Density-matrix bounds for methylphosphine (CH₃PH₂) as its C–H1 and C–H3 bonds stretch, (6e, 6o)

The model geometry is Cs, with these bond lengths in Å: C–P 1.86; C–H1, C–H3 1.10; C–H2 1.09; P–H4, P–H5 1.42. Angles: H2–C–P 114°, H1–C–P 109°, H4–P–C 97°. Dihedrals: H2–C–P–H4 −47°, H1–C–P–H4 75°, H3–C–P–H4 −169°. From there C–H1 and C–H3 are set to r = 0.9, 1.1, 1.3, 1.6, 1.9, 2.2 and 2.8 Å, the pieces moving rigidly. At each point H is the Coulomb Hamiltonian of 6 electrons in the 6 natural orbitals of a ¹A′ CASSCF/cc-pVDZ solution, with 10 inner orbitals (8 a′, 2 a″) kept full. This finite model is defined by its integrals in double precision, and its lower bounds say nothing about the continuum.

Orbitals at 1.1 Å (Cs labels; main atomic weights):
1 (a′): σ(C–H1, C–H3); H1/H3 1s 40%, C 2s 29%, C 2p 25%
2 (a″): σ(C–H1, C–H3); C 2p 56%, H1/H3 1s 44%
3 (a′): σ(C–P); C 2p 50%, P 3p 38%
4 (a′): σ*(C–P); P 3p 41%, C 2p 23%
5 (a″): σ*(C–H1, C–H3); H1/H3 1s 51%, C 2p 38%, non-valence 10%
6 (a′): σ*(C–H1, C–H3); H1/H3 1s 49%, C 2p 26%

E(r) is H's lowest singlet eigenvalue, in millihartree (mEh) from −381.508 hartree. The correlation energy will mean its depth below the restricted Hartree–Fock solution of H that is reached from Φ, the closed-shell determinant of these orbitals with most weight in that state. How do the lower bounds hold up along this path, and do MP2 or coupled cluster fall below them?

Energy bounds are rounded outwards (lower ones down, upper ones up), and MP2, CCSD and CCSD(T) energies towards E. The bounds' gaps, and the percentages that follow, come from the printed numbers.

⟨H⟩ is linear in the one- and two-electron density matrices (the moments), so its minimum under conditions that every state obeys is a lower bound, here certified in interval arithmetic. The minimizing moments are called the optimum. With annihilators a, occupations n = a†a and their total N, ⟨B†B⟩ ≥ 0 for any linear combination B of monomials aa (D), a†a† (Q) or a†a (G). For aaa (T1) or a†aa (T2), the three-electron terms cancel in ⟨B†B + BB†⟩ ≥ 0. The moments are spin-invariant, and obey the sum rules ⟨X(N − 6)⟩ = ⟨XS_z⟩ = 0 for X = 1 or a†a.

Full CI gives the trial state Ψ (¹A′), which is numerically exact, so the gaps below are the lower bounds' own slack.
r | natural occupations | weight of Φ | correlation energy | E ≤
0.9 Å | 1.99 1.99 1.98 0.02 0.01 0.01 | 0.98 | 47.7 | 23.941
1.1 Å | 1.98 1.98 1.98 0.02 0.02 0.02 | 0.97 | 57.7 | −57.863
1.3 Å | 1.98 1.97 1.96 0.04 0.03 0.02 | 0.95 | 70.1 | −29.816
1.6 Å | 1.98 1.93 1.92 0.08 0.07 0.02 | 0.91 | 94.4 | 60.741
1.9 Å | 1.97 1.84 1.83 0.18 0.15 0.02 | 0.83 | 128 | 144.115
2.2 Å | 1.97 1.71 1.68 0.33 0.28 0.02 | 0.71 | 173 | 201.837
2.8 Å | 1.98 1.33 1.32 0.69 0.65 0.02 | 0.41 | 278 | 249.873

Lower bounds, with each gap as a share of the correlation energy:
r | DQ | DQG | DQG+T1 | DQG+T1+T2
0.9 Å | −138.0 (339%) | 21.49 (5.1%) | 23.456 (1.0%) | 23.879 (0.13%)
1.1 Å | −245.2 (325%) | −61.31 (6.0%) | −58.558 (1.2%) | −57.971 (0.19%)
1.3 Å | −246 (308%) | −34.29 (6.4%) | −30.821 (1.4%) | −29.978 (0.23%)
1.6 Å | −196 (272%) | 54.66 (6.4%) | 59.092 (1.7%) | 60.479 (0.28%)
1.9 Å | −153 (232%) | 136.32 (6.1%) | 141.80 (1.8%) | 143.732 (0.30%)
2.2 Å | −164 (211%) | 192.64 (5.3%) | 199.52 (1.3%) | 201.376 (0.27%)
2.8 Å | −211 (166%) | 242.09 (2.8%) | 248.681 (0.43%) | 249.581 (0.11%)
mean seconds | 0.04 | 0.06 | 0.1 | 0.5

Next is the DQG optimum, uncertified. An eigenvalue is the least value of a condition's mean square over B with coefficients of norm 1 (– if above −10⁻⁵).
r | DQG gap | largest difference from Ψ's occupations | T1 eigenvalue | T2 eigenvalue | gap closed by T1
0.9 Å | 2.451 | 0.0014 | −0.0021 | −0.0029 | 80%
1.1 Å | 3.447 | 0.0026 | −0.0027 | −0.0038 | 80%
1.3 Å | 4.474 | 0.0045 | −0.0048 | −0.0065 | 78%
1.6 Å | 6.081 | 0.0091 | −0.0089 | −0.013 | 73%
1.9 Å | 7.795 | 0.013 | −0.017 | −0.028 | 70%
2.2 Å | 9.197 | 0.012 | −0.029 | −0.048 | 75%
2.8 Å | 7.783 | 0.041 | −0.063 | −0.10 | 85%

At 1.1 Å, Ψ has the leading weights |222000⟩ 0.969, |220200⟩ 0.0062, |112011⟩ 0.0054 (digits are occupations of that point's natural orbitals, in order). The DQG optimum violates T1, for example on orbitals 2 [σ(C–H1, C–H3)] and 5, 6 [σ*(C–H1, C–H3)]. Take B₁ = a₆↓a₆↑a₂↑ and B₂ = a₅↓a₅↑a₂↑ (braces are anticommutators).
rounded mean of | Ψ | DQG
{B₁†, B₁} = n₂↑n₆↑n₆↓ + (1−n₂↑)(1−n₆↑)(1−n₆↓) = 1 − n₂↑ − n₆↑ − n₆↓ + n₂↑n₆↑ + n₂↑n₆↓ + n₆↑n₆↓ | 0.0098 | 0.0109
{B₂†, B₂} = n₂↑n₅↑n₅↓ + (1−n₂↑)(1−n₅↑)(1−n₅↓) | 0.0019 | 0.0001
{B₁†, B₂} = [n₂↑ + (1−n₂↑)]a†₆↑a†₆↓a₅↓a₅↑ = a†₆↑a†₆↓a₅↓a₅↑ | 0.0035 | 0.0037
In the last column the cross term's size exceeds the Cauchy–Schwarz limit √(0.0109×0.0001) = 0.0010. For B = B₁ − 2B₂, ⟨B†B + BB†⟩ = 0.0109 + 4×0.0001 − 4×0.0037 = −0.0035, against 0.0034 in Ψ. Alone, this 2×2 block gives E ≥ −61.29, closing 0.6% of the gap.

That optimum also violates T2, for example on orbitals 1, 2 [σ(C–H1, C–H3)] and 5 [σ*(C–H1, C–H3)]. Take B₁ = a†₂↓a₅↑a₁↑ and B₂ = a†₁↓a₅↑a₂↑.
rounded mean of | Ψ | DQG
{B₁†, B₁} = n₁↑(1−n₂↓)n₅↑ + (1−n₁↑)n₂↓(1−n₅↑) = n₂↓ − n₁↑n₂↓ + n₁↑n₅↑ − n₂↓n₅↑ | 0.0094 | 0.0104
{B₂†, B₂} = (1−n₁↓)n₂↑n₅↑ + n₁↓(1−n₂↑)(1−n₅↑) | 0.0020 | 0.0006
{B₁†, B₂} = −[n₅↑ + (1−n₅↑)]a†₁↑a†₁↓a₂↓a₂↑ = −a†₁↑a†₁↓a₂↓a₂↑ | −0.0035 | −0.0038
In the last column the cross term's size exceeds the Cauchy–Schwarz limit √(0.0104×0.0006) = 0.0025. For B = B₁ + 2B₂, ⟨B†B + BB†⟩ = 0.0104 + 4×0.0006 − 4×0.0038 = −0.0024, against 0.0034 in Ψ. Alone, this 2×2 block gains next to nothing.

At 2.2 Å, where the DQG gap is largest in mEh, Ψ has the leading weights |222000⟩ 0.707, |211110⟩ 0.117, |202200⟩ 0.059. The DQG optimum violates T2, for example on orbitals 2 [σ(C–H1, C–H3)] and 4, 5 [σ*(C–H1, C–H3)]. Take B₁ = a†₄↓a₅↑a₂↑ and B₂ = a†₅↓a₄↑a₂↑.
rounded mean of | Ψ | DQG
{B₁†, B₁} = n₂↑(1−n₄↓)n₅↑ + (1−n₂↑)n₄↓(1−n₅↑) = n₄↓ − n₂↑n₄↓ + n₂↑n₅↑ − n₄↓n₅↑ | 0.115 | 0.114
{B₂†, B₂} = n₂↑n₄↑(1−n₅↓) + (1−n₂↑)(1−n₄↑)n₅↓ | 0.029 | −0.001
{B₁†, B₂} = −[n₂↑ + (1−n₂↑)]a†₅↑a†₅↓a₄↓a₄↑ = −a†₅↑a†₅↓a₄↓a₄↑ | −0.053 | −0.053
The last column's −0.001 for B₂ is already impossible, and the cross term makes it worse. For B = B₁ + 2B₂, ⟨B†B + BB†⟩ = 0.114 − 4×0.001 − 4×0.053 = −0.102, against 0.019 in Ψ. Alone, this 2×2 block gives E ≥ 193.51, closing 9.5% of the gap.

That optimum also violates T1, for example on orbitals 2, 3 [σ(C–H1, C–H3)] and 4 [σ*(C–H1, C–H3)]. Take B₁ = a₃↓a₃↑a₂↑ and B₂ = a₄↓a₄↑a₂↑.
rounded mean of | Ψ | DQG
{B₁†, B₁} = n₂↑n₃↑n₃↓ + (1−n₂↑)(1−n₃↑)(1−n₃↓) = 1 − n₂↑ − n₃↑ − n₃↓ + n₂↑n₃↑ + n₂↑n₃↓ + n₃↑n₃↓ | 0.735 | 0.757
{B₂†, B₂} = n₂↑n₄↑n₄↓ + (1−n₂↑)(1−n₄↑)(1−n₄↓) | 0.029 | 0.001
{B₁†, B₂} = [n₂↑ + (1−n₂↑)]a†₃↑a†₃↓a₄↓a₄↑ = a†₃↑a†₃↓a₄↓a₄↑ | −0.140 | −0.131
In the last column the cross term's size exceeds the Cauchy–Schwarz limit √(0.757×0.001) = 0.028. For B = B₁ + 4B₂, ⟨B†B + BB†⟩ = 0.757 + 16×0.001 − 8×0.131 = −0.275, against 0.079 in Ψ. Alone, this 2×2 block gives E ≥ 193.37, closing 7.9% of the gap.

At 2.8 Å, Ψ has the leading weights |222000⟩ 0.410, |211110⟩ 0.211, |220200⟩ 0.140. The DQG optimum violates T1, for example on orbitals 2, 3 [σ(C–H1, C–H3)] and 4 [σ*(C–H1, C–H3)]. Take B₁ = a₄↑a₂↓a₂↑ and B₂ = a₄↑a₃↓a₃↑.
rounded mean of | Ψ | DQG
{B₁†, B₁} = n₂↑n₂↓n₄↑ + (1−n₂↑)(1−n₂↓)(1−n₄↑) = 1 − n₂↑ − n₂↓ − n₄↑ + n₂↑n₂↓ + n₂↑n₄↑ + n₂↓n₄↑ | 0.271 | 0.209
{B₂†, B₂} = n₃↑n₃↓n₄↑ + (1−n₃↑)(1−n₃↓)(1−n₄↑) | 0.011 | 0.002
{B₁†, B₂} = [n₄↑ + (1−n₄↑)]a†₂↑a†₂↓a₃↓a₃↑ = a†₂↑a†₂↓a₃↓a₃↑ | 0.049 | 0.099
In the last column the cross term's size exceeds the Cauchy–Schwarz limit √(0.209×0.002) = 0.020. For B = B₁ − 2B₂, ⟨B†B + BB†⟩ = 0.209 + 4×0.002 − 4×0.099 = −0.179, against 0.119 in Ψ. Alone, this 2×2 block, the better of two tried, gives E ≥ 242.91, closing 11% of the gap.

MP2, CCSD (iterated from the CISD amplitudes) and CCSD(T) are floating-point values for the same H, on the restricted Hartree–Fock solution that Φ relaxes to. A value below a lower bound is marked with the first rung that shows it. Unmarked values lie above E.
r | HOMO–LUMO gap (hartree) | MP2 | CCSD | CCSD(T)
0.9 Å | 1.05 | 33.5 | 24.076 | 24.005
1.1 Å | 1.03 | −44.9 | −57.63 | −57.768
1.3 Å | 0.94 | −12.0 | −29.45 | −29.665
1.6 Å | 0.68 | 89.4 | 61.46 | 61.03
1.9 Å | 0.50 | 189.1 | 145.46 | 144.51
2.2 Å | 0.37 | 269.3 | 203.9 | 201.15 < DQG+T1+T2
2.8 Å | 0.19 | 380.4 | 268.0 | 250.44
CCSD(T) is below this H's exact energy at 2.2 Å, by at least 201.376 − 201.15 = 0.226 mEh (0.13% of the correlation energy).

One point's lower bound and another's upper bound enclose E(2.8 Å) − E(1.1 Å), which the trial energies put at 307.736.
conditions | at least | at most | width over that
DQG | 242.09 − (−57.863) = 299.953 | 249.873 − (−61.31) = 311.183 | 3.6%
DQG+T1 | 248.681 − (−57.863) = 306.544 | 249.873 − (−58.558) = 308.431 | 0.61%
DQG+T1+T2 | 249.581 − (−57.863) = 307.444 | 249.873 − (−57.971) = 307.844 | 0.13%
DQG proves that 1.1 Å is the lowest of these points in this orbital space, whereas DQ cannot rule out 0.9 Å, 1.3 Å, 1.6 Å, 1.9 Å, 2.2 Å or 2.8 Å.